24 spin-polarized electrons on Haldane's sphere at 2l = 30 with V₁, V₃, V₅ and V₇ repulsion

N = 24 spin-polarized electrons share the 31 orbitals of one Landau level on a sphere, a finite shell with l = 15. That is the value 2l = (5/4) N of the conjugate Laughlin ν = 4/5 state. With n_m the number of pairs of angular momentum 2l − m (m odd), and Haldane's pseudopotentials V_m as coefficients,
H = n₁ + 0.6 n₃ + 0.4 n₅ + 0.2 n₇.
Bound the ground-state energy E.

Bounds are rounded outwards (lower ones down, upper ones up), and the certificate's constant down. Gaps come from the printed numbers, and the shares of the excess are rounded to sum to 100%.

The 15 numbers n_m ≥ 0 sum to 276. Spread evenly over the pair states they give 72.294, the mean energy of all 2,629,575 states. The occupations 0111111111111000001111111111110 of the L_z orbitals give E ≤ 69.910. An unrestricted determinant (0.2 s) gives E ≤ 69.658. The best vector in 48,417 occupation states (35 s) gives E ≤ 69.369. Gaps to the best upper bound are given as shares of the 2.925 gained below that mean.

Minimizing ⟨H⟩ over mean n_m, under conditions that every state obeys, bounds E from below. The rank-k density multipole has the square G_k = 24 + 2 Σ R_k(m) n_m ≥ 0, where the 6j symbol in R_k(m) = 31(−1)^m{15 15 30−m; 15 15 k} makes it a polynomial in x = (30 − m)(31 − m)/480 − 1: R₁ = x, R₂ = (480 x² + x − 160)/319. The seven holes form h_m = n_m − (17/31) w_m ≥ 0 pairs in a channel of w_m states, so n₁ ≥ 1003/31, n₃ ≥ 935/31, n₅ ≥ 867/31 and so on.
The G_k with k ≤ 1 leave the bound at the trivial 0.
With G₁ and G₂ alone, the minimum 51.109 has n₃ ≈ 85.18, n₉ ≈ 134.65 and n₂₉ ≈ 56.16, where R₂ ≈ −0.002, −0.500, 0.988 and G₁ = G₂ = 0. Dually, with rounded multipliers, every V_m ≥ 0.2311 + 0.6431 R₁ + 0.4144 R₂, and Σ R_k n_m ≥ −12, so E ≥ 276·0.2311 − 12·1.0575 ≥ 51.093.
With G₁, …, G₃ alone, the minimum 56.275 has n₁ ≈ 56.28, n₉ ≈ 162.57, n₂₃ ≈ 36.14 and n₂₅ ≈ 21.01, where R₃ ≈ 0.136, 0.051, −0.395, −0.652 and G₁ = G₂ = G₃ = 0. Dually, again with rounded multipliers, every V_m ≥ 0.2575 + 0.5910 R₁ + 0.4874 R₂ + 0.1568 R₃, so E ≥ 276·0.2575 − 12·1.2352 ≥ 56.247.
With G₁, …, G₅ alone, the minimum 57.570 has n₁ ≈ 46.14, n₃ ≈ 19.05, n₉ ≈ 146.59, n₂₁ ≈ 25.20 and n₂₃ ≈ 39.02, where R₅ ≈ −0.378, −0.130, −0.053, 0.390, 0.151 and G₁ = G₂ = G₃ = G₅ = 0.
With G₁, …, G₆ alone, the minimum 62.574 has n₁ ≈ 23.15, n₃ ≈ 60.69, n₅ ≈ 7.52, n₉ ≈ 93.26, n₁₇ ≈ 50.15, n₁₉ ≈ 27.00 and n₂₉ ≈ 14.22, where R₆ ≈ −0.460, 0.190, 0.267, −0.316, 0.137, −0.195, 0.913 and G₁ = G₂ = G₃ = G₄ = G₅ = G₆ = 0.
Each row gives the bound, and the multipole that its minimum violates most, both from unrounded n_m.
conditions | E ≥ | gap | worst multipole | time
G_k, k ≤ 1 | 0.000 | 2372% | G₂ = −251 | <1 ms
G_k, k ≤ 2 | 51.109 | 624% | G₃ = −138 | <1 ms
G_k, k ≤ 3 | 56.275 | 448% | G₆ = −153 | <1 ms
G_k, k ≤ 4 | 56.275 | 448% | G₆ = −153 | <1 ms
G_k, k ≤ 5 | 57.570 | 403% | G₆ = −150 | 1 ms
G_k, k ≤ 6 | 62.574 | 232% | G₁₅ = −57 | 2 ms
G_k, k ≤ 8 | 62.902 | 221% | G₁₀ = −86 | 2 ms
G_k, k ≤ 10 | 64.829 | 155% | G₁₁ = −61 | 4 ms
G_k, k ≤ 12 | 66.774 | 89% | G₁₅ = −63 | 6 ms
G_k, k ≤ 16 | 67.352 | 69% | G₁₉ = −24 | 9 ms
G_k, k ≤ 20 | 67.408 | 67% | G₂₃ = −7.1 | 10 ms
G_k, k ≤ 28 | 67.453 | 66% | all ≥ 0 | 20 ms
all G_k, holes | 68.105 | 43% | all ≥ 0 | 30 ms

A rounded certificate for the full linear program subtracts
0.29085 G₁ + 0.17412 G₂ + 0.02246 G₅ + 0.00319 G₁₀ + 0.03017 G₂₀ + 0.11212 G₂₁ + 0.09985 h₁ + 0.01763 h₅ + 0.01578 h₇ + 0.0353 h₁₁ + 0.11656 h₁₅ + 0.02103 h₁₇ + 0.0483 h₁₉ + 0.00473 h₂₃
from H, leaving the constant −7.363446 and pair energies ≥ 0.273434. So E ≥ 276·0.273434 − 7.363446 ≥ 68.104. The best trial state's excess of 1.265 over that sits, by unrounded values, in G₂₁ (34%), G₂ (16%), G₅ (14%), G₂₀ (9%), h₁₁ (6%) and h₁₅ (6%), with the other 15% in smaller terms. The unrounded certificate, which isn't printed, proves the stronger 68.105.

For cubic O, O†O + OO† has no three-body part, so it constrains the n_m too. Its positivity for O = a†a†a† (T1: 41 blocks up to 5×5, 80 ms) leaves the bound as it is. Adding O = a†a†a (T2: 45 blocks up to 15×15, 0.2 s) gives 68.867 (gap 17%). In all, 68.867 ≤ E ≤ 69.369, with the lower bound from the run with T2, whose own certificate isn't printed.

The mean n_m for m ≤ 19 at each optimum, and the structure factor from all the unrounded n_m (uncertified):
m | x | spread evenly | linear program | + T1, T2 | best trial
1 | 0.81 | 35.02 | 32.35 | 32.35 | 32.45
3 | 0.58 | 32.65 | 32.35 | 32.90 | 31.83
5 | 0.35 | 30.27 | 27.97 | 27.97 | 29.82
7 | 0.15 | 27.90 | 25.77 | 27.94 | 29.47
9 | −0.04 | 25.52 | 37.61 | 31.56 | 28.12
11 | −0.21 | 23.15 | 21.39 | 23.49 | 23.55
13 | −0.36 | 20.77 | 19.80 | 20.29 | 20.13
15 | −0.50 | 18.40 | 17.00 | 17.00 | 17.62
17 | −0.62 | 16.03 | 14.81 | 15.48 | 15.63
19 | −0.73 | 13.65 | 12.61 | 13.27 | 13.58
G_k/24 for k = 1, …, 12, linear program: 0, 0, 0.03, 0.89, 0, 0.12, 0.30, 0.74, 0.23, 0, 0.17, 0.52.
+ T1, T2: 0.003, 0.03, 0.12, 0.63, 0.13, 0.16, 0.34, 0.58, 0.25, 0.17, 0.18, 0.31.
Best trial: 0.001, 0.05, 0.12, 0.50, 0.33, 0.18, 0.31, 0.37, 0.30, 0.24, 0.25, 0.27.

Adding ⟨H⟩ ≤ 69.369 and extremizing each quantity proves that every ground state has 32.35 ≤ ⟨n₁⟩ ≤ 34.76, 30.16 ≤ ⟨n₃⟩ ≤ 34.46, 3.59 ≤ ⟨G₄⟩ ≤ 20.69 and G₁ ≤ 1.80. As L(L + 1) = 240 G₁, its angular momentum is L ≤ 20, out of a possible 84.